Two-electron density-matrix bounds for trifluoroethylene (C₂HF₃) with C2–F2 at 1.6 Å, (8e, 8o)

The model geometry is planar Cs, with these bond lengths in Å: C1–F1 1.33; C1–C2 1.32; C2–F2 1.32; C2–F3 1.32; C1–H 1.08. Angles: F1–C1–C2 122°, F2–C2–C1 127°, F3–C2–C1 122°, H–C1–C2 123°. Dihedral: F1–C1–C2–F2 0°. From there C2–F2 is set to 1.6 Å, the pieces moving rigidly. H is the Coulomb Hamiltonian of 8 electrons in the 8 natural orbitals of a ¹A′ CASSCF/6-31G solution, with 16 inner orbitals (13 a′, 3 a″) kept full. This finite model is defined by its integrals in double precision, and its lower bounds say nothing about the continuum.

Orbitals (Cs labels; main atomic weights):
1 (a′): σ(C1–C2); C1 2p 29%, C2 2s 23%, C2 2p 23%
2 (a′): σ(C1–F1); F1 2p 66%, C1 2p 27%
3 (a′): σ(C2–F2); F2 2p 68%, C2 2p 23%
4 (a″): π(C1–C2); C2 2p 49%, C1 2p 48%
5 (a″): π*(C1–C2); C1 2p 48%, C2 2p 46%
6 (a′): σ*(C2–F2); C2 2p 36%, F2 2p 30%, C2 2s 23%
7 (a′): σ*(C1–F1); C1 2p 29%, C1 2s 29%, F1 2p 22%
8 (a′): σ*(C1–C2); C1 2p 38%, C2 2p 25%, C2 2s 16%

The determinant Φ with occupations |22220000⟩ lies at −374.4076 hartree. E is H's lowest singlet eigenvalue, in millihartree (mEh) from there, and −E will be called the correlation energy. How closely does each positivity condition bound E, and what does it forbid?

Energy bounds are rounded outwards (lower ones down, upper ones up). The gaps and percentages that follow come from the printed numbers, and are rounded down where marked ≥.

⟨H⟩ is linear in the one- and two-electron density matrices (the moments), so its minimum under conditions that every state obeys is a lower bound, here certified in interval arithmetic. The minimizing moments are called the optimum. With annihilators a, occupations n = a†a and their total N, ⟨B†B⟩ ≥ 0 for any linear combination B of monomials aa (D), a†a† (Q) or a†a (G). For aaa (T1) or a†aa (T2), the three-electron terms cancel in ⟨B†B + BB†⟩ ≥ 0. The moments are spin-invariant, and obey the sum rules ⟨X(N − 8)⟩ = ⟨XS_z⟩ = 0 for X = 1 or a†a. So the 8 electrons form 10 singlet and 18 triplet pairs, as do the 8 holes. The 616 distinct moments fill blocks of these sizes.
operators | A′ | A″
D, Q, spin 0 | 24 | 12
D, Q, spin 1 | 16 | 12
G, spin 0 | 40 | 24
G, spin 1 | 40 | 24
T1, spin 1/2 | 94 | 74
T1, spin 3/2 | 26 | 30
T2, spin 1/2 | 288 | 224
T2, spin 3/2 | 120 | 104

H couples Φ by V = 159 mEh to a function with occupations |22202000⟩ that lies Δ = 699 above it, so those two alone reach about Δ/2 − √(V² + Δ²/4) = −34. Full CI (924 ¹A′ functions) gives a state Ψ with the leading weights |22220000⟩ 0.904, |22202000⟩ 0.033, |22020200⟩ 0.030, |20220020⟩ 0.0082, |12211001⟩ 0.0052, |22111100⟩ 0.0025 and occupations 1.982, 1.974, 1.931, 1.914, 0.085, 0.071, 0.027, 0.016. Ψ proves E ≤ −137.740 and is numerically exact, so a lower bound's gap to that is its own slack. Among cheaper upper bounds, CISD (87 functions) gives −128.8, CISDT (299 functions) gives −129.5 and CISDTQ (625 functions) gives −137.53.

In the ladder, Pauli caps each spin orbital at one electron. An eigenvalue is the least value of a condition's mean square over B with coefficients of norm 1, and the last column has those below −10⁻⁵ of the next two conditions, at each optimum.
conditions | E ≥ | gap | gap over −E | seconds | eigenvalues
D | −4366 | 4228.26 | 3070% | 0.2 | Q −2.9, G −12
D+Pauli | −3274 | 3136.26 | 2277% | 0.2 | Q −1.0, G −4.9
DQ | −933 | 795.26 | 577% | 0.2 | G −3.0, T1 −0.50
DG | −155.36 | 17.62 | 13% | 0.3 | Q −0.047, T1 −0.044
DQG | −149.62 | 11.88 | 8.6% | 0.3 | T1 −0.0082, T2 −0.012
DQG+T1 | −141.02 | 3.28 | 2.4% | 0.7 | T2 −0.0028
DQG+T2 | −138.091 | 0.351 | 0.25% | 5.2 | –
DQG+T1+T2 | −138.090 | 0.350 | 0.25% | 5.0 | –

D alone lets orbital 2 [σ(C1–F1)] hold 3.79 electrons, and Pauli closes 26% of the D gap.

The D+Pauli optimum violates Q, for example on orbital 1 [σ(C1–C2)]. For B = a†₁↑a†₁↓, B†B = (1−n₁↑)(1−n₁↓) = 1 − n₁↑ − n₁↓ + n₁↑n₁↓ has the mean 0.003 in Ψ, but −0.876 in that optimum. In all, Q closes 75% of the D+Pauli gap. Imposing this inequality alone gives E ≥ −3149, or 5.3% of the gain from Q.

The DQ optimum violates G, for example on orbitals 4 [π(C1–C2)], 5 [π*(C1–C2)] and 7 [σ*(C1–F1)]. Take B₁ = a†₅↑a₇↓ and B₂ = a†₄↑a₇↓.
rounded mean of | Ψ | DQ
B₁†B₁ = (1−n₅↑)n₇↓ = n₇↓ − n₅↑n₇↓ | 0.012 | −0.115
B₂†B₂ = (1−n₄↑)n₇↓ = n₇↓ − n₄↑n₇↓ | 0.002 | −0.183
B₁†B₂ = −n₇↓a†₄↑a₅↑ | 0.000 | −0.636
The last column's −0.183 for B₂ is already impossible, and the cross term makes it worse. For B = B₁ + B₂, ⟨B†B⟩ = −0.115 − 0.183 − 2×0.636 = −1.570, against 0.014 in Ψ. In all, G closes 99% of the DQ gap. Imposing this 2×2 block alone gives E ≥ −908, or 3.2% of the gain from G. All of G on these 3 orbitals gives E ≥ −879, or 6.9% of that gain.

The DG optimum violates Q, for example on orbitals 2 [σ(C1–F1)], 4 [π(C1–C2)] and 5 [π*(C1–C2)]. Take B₁ = a†₅↑a†₅↓, B₂ = a†₄↑a†₄↓ and B₃ = a†₂↑a†₂↓.
rounded mean of | Ψ | DG
B₁†B₁ = (1−n₅↑)(1−n₅↓) = 1 − n₅↑ − n₅↓ + n₅↑n₅↓ | 0.950 | 0.946
B₂†B₂ = (1−n₄↑)(1−n₄↓) = 1 − n₄↑ − n₄↓ + n₄↑n₄↓ | 0.036 | 0.037
B₃†B₃ = (1−n₂↑)(1−n₂↓) = 1 − n₂↑ − n₂↓ + n₂↑n₂↓ | 0.011 | 0.012
B₁†B₂ = a₅↓a₅↑a†₄↑a†₄↓ = a†₄↑a†₄↓a₅↓a₅↑ | −0.182 | −0.192
B₁†B₃ = a₅↓a₅↑a†₂↑a†₂↓ = a†₂↑a†₂↓a₅↓a₅↑ | −0.004 | −0.039
B₂†B₃ = a₄↓a₄↑a†₂↑a†₂↓ = a†₂↑a†₂↓a₄↓a₄↑ | 0.001 | −0.013
For B = B₁ + 4B₂ + 3B₃, the last column gives ⟨B†B⟩ = 0.946 + 16×0.037 + 9×0.012 − 8×0.192 − 6×0.039 − 24×0.013 = −0.436, against 0.169 in Ψ. In all, Q closes 33% of the DG gap. Imposing this 3×3 block alone gives E ≥ −155.17, or 3.3% of the gain from Q. All of Q on these 3 orbitals gives E ≥ −155.16, or 3.5% of that gain.

The DQG optimum violates T1, for example on orbitals 3 [σ(C2–F2)], 4 [π(C1–C2)], 5 [π*(C1–C2)] and 6 [σ*(C2–F2)]. Take B₁ = a₆↓a₆↑a₄↑ and B₂ = a₆↑a₅↓a₃↑ (braces are anticommutators).
rounded mean of | Ψ | DQG
{B₁†, B₁} = n₄↑n₆↑n₆↓ + (1−n₄↑)(1−n₆↑)(1−n₆↓) = 1 − n₄↑ − n₆↑ − n₆↓ + n₄↑n₆↑ + n₄↑n₆↓ + n₆↑n₆↓ | 0.0698 | 0.0714
{B₂†, B₂} = n₃↑n₅↓n₆↑ + (1−n₃↑)(1−n₅↓)(1−n₆↑) | 0.0028 | 0.0021
{B₁†, B₂} = −[n₆↑ + (1−n₆↑)]a†₄↑a†₆↓a₅↓a₃↑ = −a†₄↑a†₆↓a₅↓a₃↑ | 0.0095 | 0.0175
In the last column the cross term's size exceeds the Cauchy–Schwarz limit √(0.0714×0.0021) = 0.0122. For B = B₁ − 3B₂, ⟨B†B + BB†⟩ = 0.0714 + 9×0.0021 − 6×0.0175 = −0.0147, against 0.0380 in Ψ. In all, T1 closes 72% of the DQG gap. Imposing this 2×2 block alone gives E ≥ −149.53, or 1.0% of the gain from T1. All of T1 on these 4 orbitals gives E ≥ −149.16, or 5.3% of that gain.

The DQG optimum violates T2, for example on orbitals 3 [σ(C2–F2)], 4 [π(C1–C2)], 5 [π*(C1–C2)] and 6 [σ*(C2–F2)]. Take B₁ = a†₄↓a₅↑a₃↑ and B₂ = a†₃↓a₆↑a₃↑.
rounded mean of | Ψ | DQG
{B₁†, B₁} = n₃↑(1−n₄↓)n₅↑ + (1−n₃↑)n₄↓(1−n₅↑) = n₄↓ − n₃↑n₄↓ + n₃↑n₅↑ − n₄↓n₅↑ | 0.0663 | 0.0639
{B₂†, B₂} = n₃↑(1−n₃↓)n₆↑ + (1−n₃↑)n₃↓(1−n₆↑) | 0.0019 | 0.0020
{B₁†, B₂} = −[n₃↑ + (1−n₃↑)]a†₃↓a†₅↑a₆↑a₄↓ = −a†₃↓a†₅↑a₆↑a₄↓ | 0.0095 | 0.0175
In the last column the cross term's size exceeds the Cauchy–Schwarz limit √(0.0639×0.0020) = 0.0113. For B = B₁ − 3B₂, ⟨B†B + BB†⟩ = 0.0639 + 9×0.0020 − 6×0.0175 = −0.0231, against 0.0264 in Ψ. In all, T2 closes 97% of the DQG gap. Imposing this 2×2 block alone gives E ≥ −148.94, or 5.9% of the gain from T2. All of T2 on these 4 orbitals gives E ≥ −148.56, or 9.2% of that gain.

The DQG+T1 optimum violates T2, for example on orbitals 4 [π(C1–C2)], 5 [π*(C1–C2)], 6 [σ*(C2–F2)], 7 [σ*(C1–F1)] and 8 [σ*(C1–C2)]. Take B₁ = a†₈↓a₈↑a₄↑, B₂ = a†₅↓a₅↑a₄↑, B₃ = a†₆↓a₆↑a₄↑ and B₄ = a†₇↓a₇↑a₄↑.
rounded mean of | Ψ | DQG+T1
{B₁†, B₁} = n₄↑n₈↑(1−n₈↓) + (1−n₄↑)(1−n₈↑)n₈↓ = n₈↓ + n₄↑n₈↑ − n₄↑n₈↓ − n₈↑n₈↓ | 0.006768 | 0.006977
{B₂†, B₂} = n₄↑n₅↑(1−n₅↓) + (1−n₄↑)(1−n₅↑)n₅↓ | 0.003785 | 0.004308
{B₃†, B₃} = n₄↑n₆↑(1−n₆↓) + (1−n₄↑)(1−n₆↑)n₆↓ | 0.003319 | 0.003618
{B₄†, B₄} = n₄↑n₇↑(1−n₇↓) + (1−n₄↑)(1−n₇↑)n₇↓ | 0.003418 | 0.003427
{B₁†, B₂} = [n₄↑ + (1−n₄↑)]a†₅↓a†₈↑a₈↓a₅↑ = a†₅↓a†₈↑a₈↓a₅↑ | −0.002048 | −0.002207
{B₁†, B₃} = [n₄↑ + (1−n₄↑)]a†₆↓a†₈↑a₈↓a₆↑ = a†₆↓a†₈↑a₈↓a₆↑ | −0.000511 | −0.000443
{B₁†, B₄} = [n₄↑ + (1−n₄↑)]a†₇↓a†₈↑a₈↓a₇↑ = a†₇↓a†₈↑a₈↓a₇↑ | −0.001313 | −0.001369
{B₂†, B₃} = [n₄↑ + (1−n₄↑)]a†₅↑a†₆↓a₆↑a₅↓ = a†₅↑a†₆↓a₆↑a₅↓ | −0.002074 | −0.002608
{B₂†, B₄} = [n₄↑ + (1−n₄↑)]a†₅↑a†₇↓a₇↑a₅↓ = a†₅↑a†₇↓a₇↑a₅↓ | −0.001203 | −0.001539
{B₃†, B₄} = [n₄↑ + (1−n₄↑)]a†₆↑a†₇↓a₇↑a₆↓ = a†₆↑a†₇↓a₇↑a₆↓ | −0.000231 | −0.000355
For B = 2B₁ + 4B₂ + 3B₃ + 3B₄, the last column gives ⟨B†B + BB†⟩ = 4×0.006977 + 16×0.004308 + 9×0.003618 + 9×0.003427 − 16×0.002207 − 12×0.000443 − 12×0.001369 − 24×0.002608 − 24×0.001539 − 18×0.000355 = −0.002733, against 0.010803 in Ψ. In all, T2 closes 89% of the DQG+T1 gap. Imposing this 4×4 block alone gains next to nothing. All of T2 on these 5 orbitals gives E ≥ −141.00, or 0.7% of the gain from T2.

The optima's moments, here and above, are uncertified. In this selection, n with no arrow counts both spins, and S is an orbital's spin.
rounded mean of | Ψ | DQG+T1+T2 | DQG+T1 | DQG | DQ
n₁ | 1.982 | 1.981 | 1.980 | 1.978 | 1.005
n₂ | 1.974 | 1.974 | 1.973 | 1.972 | 1.001
n₃ | 1.931 | 1.930 | 1.929 | 1.927 | 1.001
n₄ | 1.914 | 1.914 | 1.910 | 1.901 | 1.005
n₅ | 0.085 | 0.086 | 0.088 | 0.097 | 0.995
n₆ | 0.071 | 0.072 | 0.075 | 0.077 | 1.000
n₇ | 0.027 | 0.027 | 0.028 | 0.029 | 0.999
n₈ | 0.016 | 0.016 | 0.016 | 0.019 | 0.995
a†₅↑a†₅↓a₄↓a₄↑ | −0.182 | −0.182 | −0.184 | −0.187 | −0.007
a†₆↑a†₆↓a₃↓a₃↑ | −0.175 | −0.175 | −0.177 | −0.180 | −0.072
a†₇↑a†₇↓a₂↓a₂↑ | −0.094 | −0.094 | −0.095 | −0.098 | −0.131
S₄·S₅ | −0.005 | −0.005 | −0.005 | −0.004 | 0.008

So −138.090 ≤ E ≤ −137.740. CISD provably holds at least 128.8/149.62 ≥ 86.0% of the correlation energy by DQG, and 128.8/138.090 ≥ 93.2% by DQG+T1+T2.